70 electrons in a three-dimensional parabolic dot

N = 70 electrons have H = Σ½(pᵢ² + rᵢ²) + ΣV(rᵢⱼ) on ℝ³, in oscillator units, with V = 10/r for each of 2415 pair distances r. This is Hooke's atom with ω = 1/100 in atomic units. E is the ground-state energy.

Bounds are rounded outwards (lower ones down, upper ones up), and the constants in the tangent and Onsager bounds in the safe direction. Gaps come from the printed numbers.

Filling shells gives 2 × 1.5 + 6 × 2.5 + 12 × 3.5 + 20 × 4.5 + 30 × 5.5 = 315 for V = 0, of which 313.5 is internal. Keeping fractions x of the internal kinetic energy and y of the trap leaves 313.5√(xy).

Tangent: convexity in r² gives 1/r ≥ 3/(2 × 8.9) − r²/(2 × 8.9³). Over 2415 pairs that uses 70 × 10/8.9³ ≤ 0.992952 of the trap, so E ≥ 1.5 + 313.5√0.007048 + 36225/8.9, at least 4098.04.

Pairs: give them 0.8 of the kinetic energy and 0.99 of the trap, as 1.6p²/70 + 0.99r²/140 + 10/r each. Its levels are certified to be at least 1.7057 if even and 1.7063 if odd, and the Young diagram [2³⁵] allows the most even pairs, (2415 − 1155)/2 = 630. So E ≥ 1.5 + 313.5√(0.2 × 0.01) + 630 × 1.7057 + 1785 × 1.7063 ≥ 4135.85. Giving them everything, as Hall and Post do, yields 4142.47, which is better.

Onsager: centre a countercharge 70 on the centre of mass, ρ = 0, filling a ball of radius 8.9. Its potential is at least 105(1 − ρ²/237.63)/8.9, and its self-energy is 2940/8.9. Spreading each electron in a ball of radius 8.9/∛70 costs at most 0.9∛70/8.9. As field energy is positive, ΣV + 0.992952 × ½Σρᵢ² ≥ 10 × (495.5056 − 29.1732) up to rounding, so E ≥ 1.5 + 313.5√0.007048 + 4663.3240, at least 4691.14.

From above, take the closed-shell determinant at internal frequency Ω. By relative quanta q, with 1/r in units of √(Ω/2π):
q | pairs | ⟨1/r⟩ | product
0 | 13895/128 | 2 | 217.109
1 | 9135/16 | 4/3 | 761.250
2 | 7455/32 | 7/6 | 271.797
3 | 1365/2 | 1 | 682.500
4 | 12285/64 | 11/12 | 175.957
5 | 6615/16 | 5/6 | 344.531
6 | 2695/32 | 25/32 | 65.796
7 | 945/8 | 35/48 | 86.133
8 | 1575/128 | 133/192 | 8.524
The sum is 2613.597, so the energy is 1.5 + 156.75(Ω + 1/Ω) + 10426.743√Ω, and Ω = 0.1 gives E ≤ 4881.91.

Relative to the shift 4881.91 − 315, the gaps are 17% for the tangent, 16% for pairs and 4.2% for Onsager, so 4691.14 ≤ E ≤ 4881.91.

For other N:
N | free | tangent point | tangent bound | radius | Onsager | Ω | upper
35 | 127.5 | 7.1 | 1277.27 | 7.1 | 1427.92 | 0.12 | 1514.44
69 | 309.5 | 8.9 | 4000.31 | 8.85 | 4576.16 | 0.1 | 4764.88
71 | 321.5 | 8.95 | 4197.73 | 8.95 | 4806.45 | 0.1 | 5000.94
140 | 798 | 11.2 | 13079.92 | 11.2 | 15214.51 | 0.08 | 15658.46